Where are the electrons of U⁶⁺?

The uranium ion U⁶⁺ has 86 electrons and a fixed nucleus, with H = Σᵢ(−½∇ᵢ² − 92/rᵢ) + W (continuum, nonrelativistic, atomic units), where W sums 1/rᵢⱼ over 3655 pairs. Let n count the electrons within R of the nucleus. Bound ⟨n⟩ in an exact ground state, of energy E, for R = 0.022, 0.074, 0.2, 0.55 and 2.3 bohr.

Bounds are rounded outwards (lower ones down, upper ones up). The gap and percentages come from the printed numbers.

The Hartree–Fock determinant [Xe] 4f¹⁴ 5d¹⁰ 6s² 6p⁶ ¹S gives E ≤ −25657. So for any number t, a lower bound L on H + tn gives, in the ground state, t⟨n⟩ ≥ L − E ≥ L + 25657. Smearing the 86 electrons to Gaussians of width s lowers their repulsion, and their difference from a screening charge (charges q shaped like exp(−r²/a²)) has a positive Coulomb energy. Dropping that square gives Onsager's inequality W ≥ Σᵢu(rᵢ) − D, with u(r) = maxₛ[Σq erf(r/√(a² + s²))/r − 1/(√(2π)s)] and D = ΣΣqq′/√(π(a² + a′²)). That leaves independent electrons, whose lowest levels we add up. At t = 0, (q, a) = (3.8, 0.023), (15, 0.085), (36.9, 0.26), (29.2, 0.8) gives D ≤ 9656.86 (the unrounded sum of self-energies near 250, 1056, 2089, 425 and cross terms near 730, 606, 156, 2283, 614, 1445). At a few radii, with one term for each Gaussian and the smeared electron's self-energy last, adding the terms as rounded:

r | best s | u(r) | screened charge 92 − ru
0.01 | 0.012 | 157 + 196 + 160 + 41 − 33 = 521 | 86.8
0.03 | 0.017 | 109 + 188 + 159 + 41 − 23 = 474 | 77.8
0.1 | 0.035 | 38.0 + 131.4 + 151.3 + 40.9 − 11.4 = 350.2 | 57.0
0.3 | 0.084 | 12.7 + 50.0 + 108.2 + 39.1 − 4.7 = 205.3 | 30.4
1 | 0.30 | 3.80 + 15.00 + 36.89 + 26.34 − 1.33 = 80.70 | 11.3
3 | 1.2 | 1.27 + 5.00 + 12.29 + 9.70 − 0.33 = 27.93 | 8.2

Lower bounds on the filled levels of −½∇² − 92/r + u are 1s² −3725.67, 2s² −654.25, 2p⁶ −634.96, 3s² −169.16, 3p⁶ −159.29, 3d¹⁰ −140.43, 4s² −45.98, 4p⁶ −41.34, 4d¹⁰ −32.56, 4f¹⁴ −20.33, 5s² −12.82, 5p⁶ −10.96, 5d¹⁰ −7.64, 6s² −4.36, 6p⁶ −3.77, so E ≥ −16417.32 − 9656.86 ≥ −26075. That gap, 418 or 1.6% of the upper bound's size, gets divided by t, so t can't be small, while a large t distorts the atom.

The term tn is a barrier of radius R for t > 0, which bounds the count from below, and a well for t < 0, which bounds it from above. The screening is refitted each time. The table has the best t tried from a round series, and, if that gives information, a smaller and a larger one.

R | t | L | count
0.022 | 1000 | −24159 | ≥ 1.4
0.022 | 2000 | −22475 | ≥ 1.5
0.022 | 5000 | −19250 | ≥ 1.2
0.022 | −700 | −27564 | ≤ 2.8
0.022 | −1500 | −29439 | ≤ 2.6
0.022 | −3000 | −33645 | ≤ 2.7
0.074 | 150 | −24630 | ≥ 6.8
0.074 | 300 | −23309 | ≥ 7.8
0.074 | 700 | −20517 | ≥ 7.3
0.074 | −150 | −27653 | ≤ 13.4
0.074 | −300 | −29385 | ≤ 12.5
0.074 | −700 | −34900 | ≤ 13.3
0.2 | 70 | −24157 | ≥ 21.4
0.2 | 150 | −22227 | ≥ 22.8
0.2 | 300 | −19762 | ≥ 19.6
0.2 | −50 | −27583 | ≤ 38.6
0.2 | −100 | −29252 | ≤ 36.0
0.2 | −200 | −33092 | ≤ 37.2
0.55 | 20 | −24904 | ≥ 37.6
0.55 | 50 | −23391 | ≥ 45.3
0.55 | 100 | −21571 | ≥ 40.8
0.55 | −20 | −27318 | ≤ 83.1
0.55 | −50 | −29410 | ≤ 75.1
0.55 | −100 | −33455 | ≤ 78.0
2.3 | 20 | −24571 | ≥ 54.3
2.3 | 50 | −22762 | ≥ 57.9
2.3 | 100 | −20422 | ≥ 52.3
2.3 | −700 | −86272 | ≤ 86.6 (no information)

For the barrier of height 150 and radius 0.2, (q, a) = (2.8, 0.02), (10, 0.068), (38.7, 0.28), (33.8, 0.81) gives D ≤ 8159.71 and, per electron, the lower bounds 1s² −3637.18, 2s² −555.51, 2p⁶ −538.64, 3s² −113.89, 3p⁶ −99.28, 3d¹⁰ −69.32, 4s² −36.00, 4p⁶ −31.03, 4d¹⁰ −21.78, 4f¹⁴ −21.25, 5s² −10.50, 5p⁶ −8.71, 5d¹⁰ −5.72, 6s² −3.69, 5f⁶ −3.54, so H + tn ≥ −14066.44 − 8159.71 ≥ −22227. Hence ⟨n⟩ ≥ (−22227 + 25657)/150 ≥ 22.8. Keeping the screening of t = 0 would give only 21.2.

For the well of depth 100 and radius 0.2, (q, a) = (4, 0.024), (16.2, 0.09), (34, 0.21), (30.9, 0.7) gives D ≤ 11022.41 and, per electron, the lower bounds 1s² −3786.80, 2s² −717.29, 2p⁶ −697.15, 3s² −220.83, 3p⁶ −214.06, 3d¹⁰ −200.66, 4s² −45.30, 4p⁶ −40.40, 4f¹⁴ −33.61, 4d¹⁰ −32.15, 5s² −11.56, 5p⁶ −9.75, 5d¹⁰ −6.82, 6s² −3.98, 5f⁶ −3.83, so H + tn ≥ −18229.50 − 11022.41 ≥ −29252. Hence ⟨n⟩ ≤ (−29252 + 25657)/(−100) ≤ 36.0. Keeping the screening of t = 0 would give only 37.4.

Taking the best rows, and that the count lies between 0 and 86:

R | subshells with ⟨r⟩ < R | determinant's count | certified count | enclosed charge 92 − ⟨n⟩
0.022 | 1s | 2.0 | 1.5 to 2.6 | 89.4 to 90.5
0.074 | 1s 2s 2p | 10.0 | 7.8 to 12.5 | 79.5 to 84.2
0.2 | 1s 2s 2p 3s 3p 3d | 28.5 | 22.8 to 36.0 | 56.0 to 69.2
0.55 | 1s 2s 2p 3s 3p 3d 4s 4p 4d 4f | 59.8 | 45.3 to 75.1 | 16.9 to 46.7
2.3 | 1s 2s 2p 3s 3p 3d 4s 4p 4d 4f 5s 5p 5d 6s 6p | 85.1 | 57.9 to 86.0 | 6.0 to 34.1

The intervals span 55%, 47%, 46%, 50% and 33% of the determinant's counts. On average at most 28.1 electrons lie beyond 2.3 bohr.